Sum-rule bounds on the polarizability of carbonyl sulfide

Carbonyl sulfide, OCS, is linear, in the order O–C–S along z. It has O–C = 1.16 Å and C–S = 1.57 Å. Ĥ is the Coulomb Hamiltonian of 10 electrons (20 more are frozen) in 10 orbitals: 2π⁴ 9σ² 3π⁴ of Hartree–Fock (RHF) in aug-cc-pVDZ, and the 5 virtual combinations spanning their coupled response to an electric field along x. Its rounded integrals define a finite-basis problem, not the continuum one. Energies are in Eh, with totals counted from E(RHF) = −510.299 Eh. The Fock levels are 2π −0.660 (61% on O), 9σ −0.637 (73% on S), 3π −0.421 (78% on S), v₁ 0.189, v₂ 0.197, v₃ 0.335, v₄ 0.384 and v₅ 0.665. Percentages are uncertified weights of orbitals on atoms and, below, of vectors in excitations i → a of the RHF determinant (only the largest are listed).

ψ is the lowest of 4936 ¹A₁ states (in C₂v). An excited state n, at ω above it, has strength s = |⟨n|X|ψ⟩|², where X sums the electrons' coordinates. Bound α_xx = 2Σs/ω in atomic units, from the sums m_k = Σsωᵏ, which are expectation values in ψ, and a sharp floor under ω. Bounds are rounded outwards. Widths are taken from the printed bounds; other table entries, intermediate steps and diagnostics use unrounded values.

X takes ψ into 4836 excited ¹B₁ states, as 28% 3π → v₂, 15% 3π → v₃ and 12% 9σ → v₁. The lowest (94% 3π → v₂) has ω ≥ Δ = 0.384. Both ψ and Δ come from an untimed diagonalization, and are then verified. The sums are m₀ = 6.83994, m₁ = 4.40772, m₂ = 3.04854 and m₃ = 2.26374. Putting every ω at Δ gives Unsöld's α_xx ≤ 2m₀/Δ = 13.680/0.384 ≈ 35.7. The mean is a₁ = m₁/m₀ = 0.64441, so by convexity α_xx ≥ 13.680/0.64441 ≈ 21.2. With the variance b₁² = m₂/m₀ − a₁² ≈ 0.03043, the worst case is a 2×2 matrix with elements a₁, b₁ and a* that has one level at Δ. That needs a* = 0.384 + 0.03043/(0.64441 − 0.384) ≈ 0.5009, so α_xx ≤ 13.680/(0.64441 − 0.03043/0.5009) ≈ 23.5. From m₃ the true element is a₂ ≈ 0.7931, and 13.680/(0.64441 − 0.03043/0.7931) ≈ 22.57 is a lower bound again. In general the sums through m_2k fix k Lanczos steps, and α_xx = 2m₀/(a₁ − b₁²/(a₂ − b₂²/…)). As the derivatives of 1/ω alternate in sign, this is too low when cut off after a_k (Gauss), and too high when closed by the a* that puts a pole at Δ (Radau):
k | a_k | b_k | a* | α_xx ≥ | ≤ | width/middle
1 | 0.6444 | 0.1745 | 0.5009 | 21.2 | 23.5 | 10%
2 | 0.7931 | 0.3294 | 0.7552 | 22.57 | 22.90 | 1.5%
3 | 1.279 | 0.7004 | 1.321 | 22.745 | 22.830 | 0.37%
4 | 1.910 | 0.8890 | 1.724 | 22.795 | 22.819 | 0.11%
5 | 2.333 | 0.8936 | 1.695 | 22.8107 | 22.8161 | 0.024%

The 5 steps take 180 ms. At k = 2, Gauss puts the rounded strengths 4.761 at 0.529 and 2.079 at 0.908, and Radau 1.373 at 0.384, 5.009 at 0.671 and 0.458 at 1.138. The uncertified spectrum's main lines are 1.01 at 0.385 (94% 3π → v₂), 2.26 at 0.592 (42% 3π → v₄) and 1.03 at 0.624 (80% 2π → v₂). Radau's pole at Δ gives 31% of its bound, and the real level 23% of α_xx. The upper side has 24% of the unrounded slack. The oscillator strengths sum to 2m₁ = 8.82, against 10 active electrons.

For comparison, coupled Hartree–Fock with all electrons and all of aug-cc-pVDZ gives α_xx = 24.1 (uncertified). At a frequency ν < 0.384, 2/ω becomes 1/(ω − ν) + 1/(ω + ν). At k = 5, the ν² coefficient of α_xx lies in [78.58, 79.09], and α_xx(ν) in:
ν | k = 1 | k = 2 | k = 5
0.12 | [21.9, 25.0] | [23.62, 24.18] | [24.020, 24.036]
0.23 | [24.3, 30.9] | [27.0, 29.0] | [28.32, 28.45]
0.35 | [30.1, 81.0] | [37.3, 63.7] | [49.4, 57.1]